Moment hierarchy for the spin-1/2 Heisenberg model on a four-coordinated trigonal net, J = (1, 1, 1)

Spins 1/2 sit on an infinite four-coordinated trigonal net. Its 3D cell has six sites (A1 to A6), and A2(1,0,0) is A2 shifted by (1,0,0) cells. Each cell's twelve bonds form three symmetry classes:
class 1, J₁ = 1: A1–A2(1,0,0), A3–A6, A4–A5(−1,0,0) (making dimers)
class 2, J₂ = 1: A1–A2, A3–A6(−1,0,0), A4–A5 (making dimers)
class 3, J₃ = 1: A1–A4, A1–A6(0,−1,0), A2–A3, A2–A5(0,−1,1), A3–A4(0,0,1), A5–A6 (making hexagons)
H = Σ J Sᵢ·Sⱼ counts each bond once, with ħ = 1. Bound the ground-state energy per site, e.

Bounds and proved ranges are rounded outwards (lower ends down, upper ends up), and a tiny safety margin can shift even round values. Gaps and percentages come from the printed numbers.

Let c₁, c₂, c₃ be the means of ⟨S·S⟩ over each class. Then e = 0.5 c₁ + 0.5 c₂ + c₃. Squares give a first bound. Their four-spin terms cancel by S×S = iS, and an unbonded pair is given its extreme S·S.
Let S be A1's spin, and L₁ the spin of A2(1,0,0), L₂ the spin of A2 and L₃ the sum over A4, A6(0,−1,0). For U = −3S − 0.5 L₁ − 0.5 L₂ − 0.5 L₃ + iS×(L₁ + L₂ + L₃) and V = 1.5 + S·(L₁ + L₂ + L₃),
  0 ≤ U†·U + V² = 9 + 10S·L₁ + 10S·L₂ + 10S·L₃ + L₁² + 2L₁·L₂ + 2L₁·L₃ + L₂² + 2L₂·L₃ + L₃².
On average S·L₁ = c₁, S·L₂ = c₂, S·L₃ = 2c₃, L₁² = 0.75, L₁·L₂ ≤ 0.25, L₁·L₃ ≤ 0.5, L₂² = 0.75, L₂·L₃ ≤ 0.5 and L₃² ≤ 2, so 10c₁ + 10c₂ + 20c₃ ≥ −15.
Multiplying by 0.05 gives e ≥ −0.7500.

Any state bounds e from above. These repeat a unit along the given cell vectors, perhaps with commuting or disjoint gates on top, so that interval arithmetic can evaluate them on the infinite lattice.
optimized unit | repeated by | e ≤
six unentangled spins | (1,0,0) (0,1,0) (0,0,1) | −0.5 + 10⁻⁶
six spins with 12 commuting gates exp(−iθSᶻSᶻ), one a bond, in local axes | (1,0,0) (0,1,0) (0,0,1) | −0.6394
one 12-site cluster | (2,0,0) (1,−1,1) (0,1,0) | −0.5992
one 12-site cluster joined by three 4-site gates | (1,0,1) (1,−1,0) (0,1,−1) | −0.6510

The matrix ⟨P†Q⟩ over any list of operators is positive semidefinite in every state. A ground state averaged over symmetries keeps its energy, so entries can be equated under translations and 12 point operations, and many vanish or coincide by spin symmetries and time reversal. Optimizing over the remaining entries, or moments, is a semidefinite program, whose dual certificate is verified in interval arithmetic. The list is centred on A1, with 1 included, and reach is the sum of an operator's sites' distances from the centre, in bonds. For example, with A1, A2(1,0,0), A2 as sites 0 to 2, the matrix's real part, summed over components, includes
P \ Q | S₀ | S₁ | S₂ | iS₀×S₁ | iS₀×S₂
S₀ | 3/4 | c₁ | c₂ | −c₁ | −c₂
S₁ | c₁ | 3/4 | ⟨S₁·S₂⟩ | c₁ | 0
S₂ | c₂ | ⟨S₁·S₂⟩ | 3/4 | 0 | c₂
iS₀×S₁ | −c₁ | c₁ | 0 | 3/8 − (1/2)c₁ | (1/2)⟨S₁·S₂⟩
iS₀×S₂ | −c₂ | 0 | c₂ | (1/2)⟨S₁·S₂⟩ | 3/8 − (1/2)c₂

rung | operators added (how many) | moments | e ≥ | relative gap to −0.6510 | uncertified c₁, c₂, c₃ | seconds
1 | Sᵢ to reach 1 (5) | 7 | −1.5001 | 130% | −0.75, −0.75, −0.75 | <0.1
2 | Sᵢ to reach 3 (42) | 89 | −1.5001 | 130% | −0.75, −0.75, −0.75 | <0.1
3 | Sᵢ·Sⱼ on bonds to reach 3 (16) | 131 | −1.0001 | 54% | −0.50, −0.50, −0.50 | <0.1
4 | Sᵢ×Sⱼ on bonds to reach 5 (52) | 471 | −0.7025 | 7.9% | −0.35, −0.35, −0.35 | 0.3
5 | rank-2 SᵢSⱼ on bonds to reach 3 (16) | 471 | −0.7025 | 7.9% | −0.35, −0.35, −0.35 | 0.3
6 | products of spins two steps apart to reach 2 (54) | 1072 | −0.6892 | 5.9% | −0.34, −0.34, −0.34 | 1
7 | three-spin products to reach 2 (24) | 1157 | −0.6875 | 5.6% | −0.34, −0.34, −0.34 | 1
8 | Sᵢ to reach 5 (155); Sᵢ×Sⱼ on bonds to reach 7 (116); three-spin products to reach 3 (72) | 4223 | −0.6778 | 4.1% | −0.34, −0.34, −0.34 | 36
Rank 2 is the symmetric traceless part of the tensor product, and pairs two steps apart get all three products. Three-spin products live on connected triples, as Sᵢ(Sⱼ·Sₖ) and Sᵢ·(Sⱼ×Sₖ). The levels of a three-arm star require c₂ + 2c₃ ≥ −1.25, but rungs 1, 2 and 3 have −2.25, −2.25 and −1.50. Rung 4 has −1.05.

Starting from rung 7's −0.6875, each group of operators is either dropped or extended by one shell, and the extensions' gains were used to choose rung 8:
operators | e ≥ if dropped | next reach (how many) | moments | e ≥ if extended
Sᵢ | −0.7096 | 4 (86) | 1668 | −0.6851
Sᵢ·Sⱼ on bonds | −0.6875 | 5 (52) | 1455 | −0.6875
Sᵢ×Sⱼ on bonds | −0.7080 | 7 (116) | 2285 | −0.6823
rank-2 SᵢSⱼ on bonds | −0.6875 | 5 (52) | 1455 | −0.6875
products of spins two steps apart | −0.6928 | not run | – | –
three-spin products | −0.6892 | 3 (72) | 1419 | −0.6844
Dropping Sᵢ costs most, 0.0221 or 61% of that rung's gap. Of the extensions that were run, that of Sᵢ×Sⱼ on bonds gains most, 0.0052 or 14% of that rung's gap. Adding Sᵢ·Sⱼ on bonds gained 0.5 at first, but none of that is lost by dropping them now.

Rung 8 raises the −0.7500 worked out above to −0.6778, with a separate certificate that isn't printed. So −0.6778 ≤ e ≤ −0.6510, which is 0.1510 to 0.1778 below the unentangled state's −0.5. Quantum Monte Carlo on 768 sites at temperature 1/40 gives an uncertified −0.6559 ± 0.0001, 82% of the way from the lower bound to the upper. Minimizing and maximizing a mean under rung 7 and e ≤ −0.6510 bounds it too.
symmetry-averaged mean | rung 8, uncertified | best trial state | proved range
c₁ | −0.339 | −0.326 | −0.507 to −0.164
c₂ | −0.340 | −0.327 | −0.507 to −0.162
c₃ | −0.338 | −0.324 | −0.425 to −0.226
S·S on A1–A3 (2 steps) | 0.192 | not run | 0.082 to 0.240
S·S on A1–A1(1,0,0) (2 steps) | 0.191 | not run | 0.034 to 0.245
S·S on A1–A6 (3 steps) | −0.189 | not run | −0.319 to −0.018
S·S on A1–A4(1,0,0) (3 steps) | −0.183 | not run | not run
S·S on A1–A3(1,0,−1) (4 steps) | 0.174 | not run | not run

At other values of J₃, rung 7 and a state with commuting gates, its repeating unit and angles chosen afresh for each row, give these bounds, beside the rung's uncertified means:
J₃ | e ≥ | e ≤ | relative gap | c₁ | c₂ | c₃ | S·S on A1–A3
0.25 | −0.4879 | −0.4439 | 9.9% | −0.45 | −0.45 | −0.16 | 0.13
0.5 | −0.5382 | −0.4973 | 8.2% | −0.42 | −0.42 | −0.24 | 0.17
0.75 | −0.6064 | −0.5634 | 7.6% | −0.38 | −0.38 | −0.30 | 0.19
1.25 | −0.7772 | −0.7224 | 7.6% | −0.31 | −0.31 | −0.37 | 0.19
1.5 | −0.8729 | −0.8102 | 7.7% | −0.28 | −0.28 | −0.39 | 0.19
2 | −1.0760 | −0.9947 | 8.2% | −0.24 | −0.24 | −0.42 | 0.17